A ladder of bounds on the lowest ¹A₁, ³B₁ and ¹B₁ levels of Li₂H₂⁶⁺ (pair of crossed bonds 3R/2 apart, R = 1.25 bohr)

Two electrons move in the continuum around fixed nuclei: the bonds Li(1)–Li(2) and H(1)–H(2) have length R and are perpendicular to each other and to the line between their midpoints, which are 3R/2 apart, where R = 1.25. In atomic units Ĥ = h₁ + h₂ + 1/r₁₂, with h = −∇²/2 − 3/r_Li(1) − 3/r_Li(2) − 1/r_H(1) − 1/r_H(2). Energies omit the nuclear repulsion, 1/1.25 + 9/1.25 + 4·3/2.073 ≈ 13.789. The point group is C2v, with Li(1) at (0.63, 0, −0.47), Li(2) at (−0.63, 0, −0.47), H(1) at (0, 0.63, 1.41) and H(2) at (0, −0.63, 1.41). In each of the sectors ¹A₁ (totally symmetric), ³B₁ (transforming like x) and ¹B₁, the levels are E₀ ≤ E₁ ≤ …, with each multiplet counted once. Enclose E₀.

Bounds are rounded outwards (lower ones and ρ down, upper ones up). Percentage gaps come from the printed numbers.

The simplest bound unites the centres. With the hydrogen-like g_A = −∇²/2 − 8/r_A, h = (3/8)g_Li(1) + (3/8)g_Li(2) + (1/8)g_H(1) + (1/8)g_H(2), so dropping the repulsion and filling each g's shells gives at least −64 for singlets (1s²) and −40 for triplets (1s 2s). The states of h below −1.52 are counted by the eigenvalues above 1 of its Birman–Schwinger kernel. Expanding that in 2024 Sturmians, with a bound on the rest, shows that eigenvalue number 29 is at most 0.974, so there are only 28: 12×a₁ + 7×b₁ + 6×b₂ + 3×a₂. Gaussian orbitals |i⟩ approximate those, and 2×b₂ + 4×a₁ + 2×b₁ + a₂ more allow for correlation. Bounds on their residuals prove h ≥ Σ eᵢ|i⟩⟨i| − 1.52(1 − P), where P projects on all 37. These are the main ones used below, with their radius about the centre of charge, their mean inverse distance from each kind of centre (which shows where they sit) and their e:

orbital | √⟨r²⟩ | ⟨1/r_Li(1)⟩ | ⟨1/r_H(1)⟩ | e
1a₁ | 0.872 | 1.89 | 0.50 | −8.367
1b₁ | 0.966 | 2.04 | 0.48 | −7.252
2a₁ | 1.29 | 0.77 | 0.93 | −4.674
3a₁ | 1.7 | 0.79 | 0.61 | −3.678
2b₁ | 1.7 | 0.71 | 0.61 | −3.272
3b₁ | 2.1 | 0.72 | 0.36 | −2.864

¹A₁ has 16·17/2 (a₁⊗a₁) + 9·10/2 (b₁⊗b₁) + 8·9/2 (b₂⊗b₂) + 4·5/2 (a₂⊗a₂) = 227 configurations. ³B₁ has 16·9 (a₁⊗b₁) + 8·4 (b₂⊗a₂) = 176 configurations. ¹B₁ has 16·9 (a₁⊗b₁) + 8·4 (b₂⊗a₂) = 176 configurations. Without repulsion a configuration has its bare energy, the sum of its e. A state with an electron outside P is only known to lie above −8.367 − 1.52 = −9.887, a ceiling on every bound from these orbitals. Bazley's projection restores part of the repulsion: by Cauchy–Schwarz, 1/r₁₂ is at least the operator that is (Q r₁₂ Q)⁻¹ on a set Q of configurations and 0 elsewhere, so that replacement lowers every level.

Alone in Q, a configuration is lifted by 1/⟨r₁₂⟩, which is less than its true ⟨1/r₁₂⟩, while the others stay at their bare energies. The lowest few are:

sector | configuration | bare | ⟨r₁₂⟩ | bare + 1/⟨r₁₂⟩ | ⟨1/r₁₂⟩
¹A₁ | (1a₁)² | −8.367 − 8.367 = −16.734 | 0.9597 | −15.69 | 1.42
¹A₁ | (1b₁)² | −7.252 − 7.252 = −14.504 | 1.070 | −13.57 | 1.42
¹A₁ | 1a₁ 2a₁ | −8.367 − 4.674 = −13.041 | 1.546 | −12.39 | 0.824
¹A₁ | 1a₁ 3a₁ | −8.367 − 3.678 = −12.045 | 1.638 | −11.43 | 0.824
³B₁ | 1a₁ 1b₁ | −8.367 − 7.252 = −15.619 | 1.342 | −14.87 | 0.826
³B₁ | 1b₁ 2a₁ | −7.252 − 4.674 = −11.926 | 1.656 | −11.32 | 0.701
³B₁ | 1a₁ 2b₁ | −8.367 − 3.272 = −11.639 | 1.877 | −11.11 | 0.630
³B₁ | 1a₁ 3b₁ | −8.367 − 2.864 = −11.231 | 1.904 | −10.71 | 0.631
¹B₁ | 1a₁ 1b₁ | −8.367 − 7.252 = −15.619 | 0.7014 | −14.19 | 1.94
¹B₁ | 1b₁ 2a₁ | −7.252 − 4.674 = −11.926 | 1.640 | −11.32 | 0.763
¹B₁ | 1a₁ 2b₁ | −8.367 − 3.272 = −11.639 | 1.863 | −11.10 | 0.695
¹B₁ | 1a₁ 3b₁ | −8.367 − 2.864 = −11.231 | 1.891 | −10.70 | 0.699

With Q made of all configurations of the lowest orbitals (52 s in all), each sector's first two levels are bounded as follows:

orbitals | size of Q in ¹A₁ | E₀ ≥ | E₁ ≥ | size of Q in ³B₁ | E₀ ≥ | E₁ ≥ | size of Q in ¹B₁ | E₀ ≥ | E₁ ≥
1 | 1 | −15.693 | −14.504 | 0 | −15.619 | −11.926 | 0 | −15.619 | −11.926
2 | 2 | −15.632 | −13.410 | 1 | −14.875 | −11.926 | 1 | −14.194 | −11.926
3 | 4 | −15.628 | −13.408 | 2 | −14.874 | −11.639 | 2 | −14.188 | −11.639
4 | 5 | −15.625 | −13.407 | 2 | −14.874 | −11.639 | 2 | −14.188 | −11.639
6 | 12 | −15.604 | −13.382 | 4 | −14.852 | −11.639 | 4 | −14.175 | −11.639
9 | 21 | −15.597 | −13.362 | 10 | −14.850 | −11.312 | 10 | −14.144 | −11.310
13 | 34 | −15.592 | −13.348 | 21 | −14.847 | −11.301 | 21 | −14.123 | −11.301
28 | 133 | −15.582 | −13.326 | 102 | −14.839 | −11.295 | 102 | −14.101 | −11.295
32 | 175 | −15.566 | −13.289 | 133 | −14.829 | −11.290 | 133 | −14.071 | −11.291
37 | 227 | −15.533 | −13.223 | 176 | −14.815 | −11.283 | 176 | −13.980 | −11.284

For a normalized ψ of K symmetrized correlated Gaussians, λ = ⟨Ĥ⟩ is an upper bound and r = (Ĥ − λ)ψ is the residual. If λ < ρ ≤ E₁, then (Ĥ − E₀)(Ĥ − ρ) ≥ 0, which gives Temple's E₀ ≥ λ − ‖r‖²/(ρ − λ). Even with half its kinetic energy, h is certified to stay above −14.2. So with T the electrons' kinetic energy and any s > 0, Ĥ + c ≥ (T + s)/2 for c = 28.4 + s/2. Dividing the product by Ĥ + c discounts the residual's short wavelengths, and gives the weighted bound E₀ ≥ λ − μ(ρ + c)/(ρ − λ) for a certified μ ≥ 2⟨r|(T + s)⁻¹|r⟩. Both norms are rounded up far enough to cover the rounding of λ.

¹A₁ has ρ = −13.223, s = 5 and c = 30.9:

K | λ | ‖r‖² | μ | Temple's bound | weighted bound | seconds
2 | −15.179 | 38.8 | 0.525 | −35.1 | −19.924 | 0.1
4 | −15.394 | 27.2 | 0.183 | −28.0 | −16.885 | 0.2
8 | −15.460 | 16.1 | 0.0471 | −22.66 | −15.833 | 0.5
16 | −15.4779 | 9.06 | 0.00853 | −19.50 | −15.5448 | 1.2
32 | −15.48110 | 3.26 | 0.00100 | −16.93 | −15.48893 | 2.8
64 | −15.481461 | 1.41 | 0.000110 | −16.106 | −15.482322 | 11
128 | −15.481498 | 0.676 | 1.37×10⁻⁵ | −15.781 | −15.481606 | 41

In the last row ρ − λ = 2.258498, so the weighted bound subtracts 1.37×10⁻⁵·17.677/2.258498 ≤ 0.000108.

³B₁ has ρ = −11.283, s = 5 and c = 30.9:

K | λ | ‖r‖² | μ | Temple's bound | weighted bound | seconds
2 | −14.603 | 45.7 | 0.421 | −28.4 | −17.091 | 0.2
4 | −14.750 | 28.3 | 0.110 | −22.92 | −15.373 | 0.3
8 | −14.794 | 15.9 | 0.0185 | −19.33 | −14.898 | 0.5
16 | −14.8008 | 8.08 | 0.00374 | −17.10 | −14.8217 | 1
32 | −14.80231 | 3.09 | 0.000432 | −15.681 | −14.80472 | 2.4
64 | −14.802466 | 1.01 | 3.87×10⁻⁵ | −15.090 | −14.802682 | 8.7
128 | −14.8024789 | 0.490 | 5.15×10⁻⁶ | −14.942 | −14.8025077 | 39

In the last row ρ − λ = 3.5194789, so the weighted bound subtracts 5.15×10⁻⁶·19.617/3.5194789 ≤ 0.0000288.

¹B₁ has ρ = −11.284, s = 5 and c = 30.9:

K | λ | ‖r‖² | μ | Temple's bound | weighted bound | seconds
2 | −13.611 | 38.9 | 0.396 | −30.4 | −16.950 | 0.2
4 | −13.750 | 26.2 | 0.142 | −24.4 | −14.880 | 0.4
8 | −13.800 | 12.3 | 0.0358 | −18.69 | −14.080 | 0.8
16 | −13.8167 | 7.75 | 0.00754 | −16.88 | −13.8751 | 1.9
32 | −13.81978 | 3.60 | 0.00108 | −15.24 | −13.82814 | 4.5
64 | −13.82016 | 1.55 | 0.000137 | −14.432 | −13.82122 | 14
128 | −13.820216 | 0.563 | 1.41×10⁻⁵ | −14.043 | −13.820326 | 45

In the last row ρ − λ = 2.536216, so the weighted bound subtracts 1.41×10⁻⁵·19.616/2.536216 ≤ 0.000110.

Here are the lower bounds together. In brackets is each one's gap to the best upper bound, relative to the ionization energy (the ion's ground energy, from a separate trial function, less this level's upper bound: −8.365 + 15.481 = 7.116 for ¹A₁, −8.365 + 14.802 = 6.437 for ³B₁, −8.365 + 13.820 = 5.455 for ¹B₁).

method | ¹A₁ | ³B₁ | ¹B₁
united centres | −64 (682%) | −40 (391%) | −64 (920%)
bare | −16.734 (18%) | −15.619 (13%) | −15.619 (33%)
Bazley, one configuration | −15.693 (3.0%) | −14.875 (1.1%) | −14.194 (6.9%)
Bazley, 37 orbitals | −15.533 (0.72%) | −14.815 (0.19%) | −13.980 (2.9%)
Temple | −15.781 (4.2%) | −14.942 (2.2%) | −14.043 (4.1%)
weighted | −15.481606 (0.0015%) | −14.8025077 (0.00045%) | −13.820326 (0.0020%)
E₀ ∈ | [−15.481606, −15.481498] | [−14.8025077, −14.8024789] | [−13.820326, −13.820216]

³B₁ − ¹A₁ is in [0.6789903, 0.6791271], and the first row whose bound on ³B₁ proves that order is "Bazley, one configuration". ¹B₁ − ¹A₁ is in [1.661172, 1.661390], and the first row whose bound on ¹B₁ proves that order is "Bazley, one configuration". Adding at least 13.789 for the centres puts ¹A₁ above −1.693, at least 7.307 above separated ground-state Li²⁺ + Li²⁺ + H⁺ + H⁺ (−9/2 − 9/2 = −9). Adding at least 13.789 for the centres puts ³B₁ above −1.014, at least 7.986 above separated ground-state Li²⁺ + Li²⁺ + H⁺ + H⁺. The lowest triplet is ³B₁, as the same methods give ³A₁ ≥ −12.379, ³B₂ ≥ −11.840 and ³A₂ ≥ −10.787. The last trial functions have these means, which are not bounds (Σ runs over the electrons, and equivalent centres are averaged):

state | kinetic energy | r₁₂ | 1/r₁₂ | Σ1/r_Li(1) | Σ1/r_H(1)
¹A₁ | 7.704 | 1.14 | 1.110 | 3.719 | 0.992
³B₁ | 9.727 | 1.38 | 0.800 | 3.896 | 0.976
¹B₁ | 8.367 | 0.809 | 1.658 | 3.646 | 0.984